Bosons with three-body repulsion on the hyperkagome lattice at filling 1/2

Each site of the infinite hyperkagome lattice (corner-sharing triangles in three dimensions) holds any number of bosons, n = b†b. A site has 4 neighbours.
H = −Σ_⟨ij⟩ K_ij + Σ u_i, with K_ij = b_i†b_j + h.c. and u = −4n(n − 1) + (20/3)n(n − 1)(n − 2).
Bound e, the lowest energy per site at mean density ⟨n⟩ = 1/2.

Bounds and percentage ranges are rounded outwards (lower ends down, upper ends up), and the tail's coefficients down. Gaps and other percentages come from the printed numbers.

Anderson's bound writes H as a sum of overlapping cluster Hamiltonians h, each at least its lowest level. A chemical potential handles the density: replacing u by v = u + 6.47n shifts e by 3.235. Each h conserves N = Σ n, so small N can be diagonalized (levels at or near the minimum are rounded down, to certified floors). For the tail of large N, h is bounded by a sum of one-site floors, since ±K_ij ≤ n_i + n_j.
A bond has h = −K₁₂ + ¼(v₁ + v₂). On |1, 1⟩, |2, 0⟩ (symmetrized) it is [3.235, −2; −2, 1.235]. For N = 0…4 the lowest levels are 0, 0.618, −0.0011, 0.494, 1.164. For whole n the floor is (5/3)n³ − 6n² + 4.9508n ≥ 8n − 18.1476 on each end, so h ≥ 8N − 36.2952, which is at least 3.7048 from N = 5 on. So e ≥ −3.235 + 2 × (−0.0011) ≥ −3.238.

For the star of bonds around a site, let h be 0.56u + 3.16n at the centre, plus the mean of 0.44u + 2.66n − 2K over its 4 neighbours. For N = 0…3 the lowest levels are 0, 0.314, 0.089, 0.105, and none is below 0.002 from there to N = 11. For whole n the floor is (56/15)n³ − 13.44n² + (163/15)n ≥ 3n − 8.16 on the centre and (11/15)n³ − 2.64n² + 2.0716n ≥ 3n − 6.7452 on each of 4 tips, so h ≥ 3N − 35.1408, which is at least 0.8592 from N = 12 on. The stars add up to H with u replaced by u + 5.82n, so e ≥ −2.91 + 0 ≥ −2.910.

Trial states bound e from above. The best Gutzwiller product of one-site states that was found without phase separation has probabilities P(0), P(1), … ≈ 0.642, 0.219, 0.137, 0.002, <0.001, … with |⟨b⟩| = 0.65. From its unrounded amplitudes, on-site energy −1.061 and hopping −1.692 give e ≤ −2.753. Products of clusters of 2 sites, holding 1/4 of the bonds, give −2.758. Those of 3 sites, holding 1/2 of the bonds, give −2.766. Gathering everything into a cluster product of density 1, with the rest empty, gives 1/2 × (−5.627), or e ≤ −2.813.

In the table, a cluster's bonds first have equal weights within a class, each with its share of its ends. Then each u, n and bond gets its own weight. The chemical potential is optimized for every entry. Sectors up to the listed N are certified one by one, on symmetric states, which hold the lowest level by Perron–Frobenius. A double star is a bond and every bond that touches it. A star's rim is the bonds among its tips. 'With all neighbours' adds every adjacent site, and all bonds among them. Gaps from the reweighted bounds to −2.813 are relative to T = 1.59, the size of the hopping energy in the phase-separated state.
clusters | sites | N ≤ | states in the largest sector | e ≥ (equal) | e ≥ (reweighted) | gap | seconds
bonds | 2 | 24 | 13 | −3.237 | −3.237 | 27% | 0.08
triangles | 3 | 8 | 10 | −3.001 | −3.001 | 12% | 0.05
stars | 5 | 13 | 194 | −2.912 | −2.909 | 6.0% | 0.3
stars with their rims | 5 | 13 | 386 | −2.914 | −2.905 | 5.8% | 0.8
double stars | 7 | 17 | 16597 | −2.887 | −2.883 | 4.4% | 8
bonds with all neighbours | 7 | 17 | 16597 | −2.894 | −2.882 | 4.3% | 8

Once averaged over the lattice's symmetries, a state has the same ⟨n⟩, ⟨u⟩ and ⟨K⟩ throughout each class, and reweighting exploits that. The optimum of the equally weighted bonds with all neighbours has these uncertified averages:
part | averages | its best share of the class's u or K
α: 2 sites of degree 4 | ⟨n⟩ = 0.48, ⟨u⟩ = −1.15 | 0.61
β: 1 site of degree 2 | ⟨n⟩ = 0.49, ⟨u⟩ = −1.19 | 0.13
γ: 4 sites of degree 2 | ⟨n⟩ = 0.52, ⟨u⟩ = −1.30 | 0.26
1 bond α–α | ⟨K⟩ = 0.78 | 0.24
2 bonds α–β | ⟨K⟩ = 0.81 | 0.26
4 bonds α–γ | ⟨K⟩ = 0.83 | 0.46
2 bonds γ–γ | ⟨K⟩ = 0.89 | 0.04
After reweighting, ⟨u⟩ = −1.21 on sites and ⟨K⟩ = 0.84 on bonds. Leaving the weights of n, of u or of the bonds unoptimized gives −2.891, −2.891 or −2.893. With all weights free, also making equivalent sites agree on every P(n) up to n = 4 adds nothing visible. At the reweighted optimum (−2.882) the 7-site cluster has N = 0 and 6 with weights 0.42 and 0.58. Thus −2.882 ≤ e ≤ −2.813, and the Gutzwiller bound is too high by 3.7% to 8.2% of T.

With the hopping scaled by s, using reweighted stars with their rims:
s | e ≥ | Gutzwiller e ≤ | its largest |⟨b⟩|
1/4 | −2.039 | −1.999 | 0
1/2 | −2.200 | −2.051 | 0.45
3/4 | −2.510 | −2.353 | 0.61
5/4 | −3.340 | −3.190 | 0.67
3/2 | −3.795 | −3.646 | 0.68
2 | −4.735 | −4.587 | 0.69
As e is concave in s, the true hopping energy at s = 1 is at least (−4.735 + 2.813)/1 = −1.922 and at most (−2.813 + 2.2)/0.5 = −1.226.